CH₃ torsion in bromo(methyl)germane: the A–E splitting

The CH₃ group of bromo(methyl)germane (SMILES [CH3][GeH2][Br]) turns about its C–Ge bond. In cm⁻¹, on 2π-periodic functions,

H = −5.35 d²/dφ² + V, V = 445(1 − cos 3φ)/2 + 2(1 − cos 6φ)/2.

V was fitted to MP2/def2-TZVPP energies along a relaxed scan, and F = 5.35 comes from the reduced moment of inertia; the rounded numbers define H.

H mixes the waves exp(imφ) only within a class of m modulo 3. Let E_A and E_E be the lowest levels for m ≡ 0 and m ≡ 1, and bound δ = E_E − E_A. All claims are about this model, not about experiment.

Bounds, including derived ones, are rounded outwards (lower ones down, upper ones up). Widths, ratios and the difference of two Ritz values come from the printed numbers.

With c = cos 3φ, V = 224.5 − 222.5c − 2c² ≥ 0. The positive function exp(bc) has local energy Hψ/ψ = V + 48.15(bc − b²(1 − c²)). At b = 1.4 that is 130.126 − 155.09c + 92.374c², least at c = 0.839, so by Barta's inequality both levels are at least 65.02.

In plane waves the diagonal is 5.35m² + 223.5, and m is coupled to m ± 3 by −111.25 and to m ± 6 by −0.5. For E_E keep the 5 waves m = −5, −2, 1, 4, 7, whose diagonal entries are 357.25, 244.9, 228.85, 309.1, 485.65. The lowest eigenvector of this block is about (0.230, 0.586, 0.678, 0.366, 0.099), and gives E_E ≤ 72.28.

Since V ≥ 0 and E_E ≤ 72.3, on the omitted waves H − E_E is at least the diagonal matrix 5.35m² − 72.3, which is 270.1 at m = −8, 462.7 at m = 10, 575.05 at m = −11 and 831.85 at m = 13, and larger beyond. Eliminating them (a Schur complement) therefore takes at most Σₘ H_am H_mb/(5.35m² − 72.3) from the block, as a matrix in a and b. The corners lose 111.25²/270.1 + 0.5²/575.05 = 45.823 at m = −5 and 111.25²/462.7 + 0.5²/831.85 = 26.749 at m = 7; the off-diagonal entries beside them lose 0.206 and 0.120, and the diagonal loses 0.000926 at m = −2 and 0.000540 at m = 4. With 69.04 subtracted from its diagonal, the lowered block has the positive pivots 242.4, 124.6, 60.07, 32.38, 0.35. So E_E ≥ 69.04.

Keeping more waves of least |m| in each class gives:

waves | E_A | E_E | δ | width/final δ | time
1 | ≤ 223.5 | ≤ 228.9 | no bound | – | 1 ms
3 | [25, 89] | [−92, 92] | [−181, 67] | 43000 | 7 ms
5 | [69.80, 71.69] | [69.04, 72.28] | [−2.7, 2.5] | 900 | 20 ms
7 | [70.533, 70.572] | [70.526, 70.608] | [−0.05, 0.08] | 22 | 30 ms
9 | [70.54245, 70.54284] | [70.54813, 70.54914] | [0.0052, 0.0067] | 0.26 | 40 ms
11 | [70.5425133, 70.5425154] | [70.5483161, 70.5483224] | [0.0058007, 0.0058091] | 0.0014 | 70 ms
13 | [70.542513622, 70.542513629] | [70.548316909, 70.548316931] | [0.005803280, 0.005803309] | 5.0×10⁻⁶ | 90 ms

With 1 wave the omitted floor, 48.15 at |m| = 3, is not above the rounded upper bound 223.5, so E_A has no Schur bound. Barta's bound misses E_A by 5.5, or 950 times δ, and the Schur bound overtakes it with 5 waves. The two levels' brackets separate with 9 waves. The difference of two Ritz values is no bound: with 7 waves it is 0.036. For bromo(methyl)germane the splitting is 173.97 to 173.98 MHz, 0.00108 of the free rotor's value 5.35 cm⁻¹.

Changing one thing at a time:

change | waves | E_A | δ | lower end/0.005803280
CD₃ (F = 2.74) | 17 | [51.178, 51.179] | [3.956×10⁻⁵, 3.957×10⁻⁵] | 0.00682
CT₃ (F = 1.87) | 19 | [42.525, 42.526] | [1.006×10⁻⁶, 1.007×10⁻⁶] | 0.000173
cos 6φ term dropped | 13 | [70.033, 70.034] | [0.00591115, 0.00591118] | 1.02
coefficient 445 lowered to 380 | 13 | [64.997, 64.998] | [0.01287, 0.01288] | 2.22
coefficient 445 raised to 510 | 13 | [75.693, 75.694] | [0.002742, 0.002743] | 0.472

Without the term in cos 6φ H is Mathieu's operator with q = 445/48.15 ≈ 9.24195. The deep-well formula 288.9·√(2/π)·q^(3/4)·exp(−4√q) gives 0.006396, which is 1.08 times the certified 0.00591115.

Gaps and ratios use the printed bounds unless stated. Intermediate decimals and uncertified values are each rounded from full precision. The final splitting is the row with 13 waves.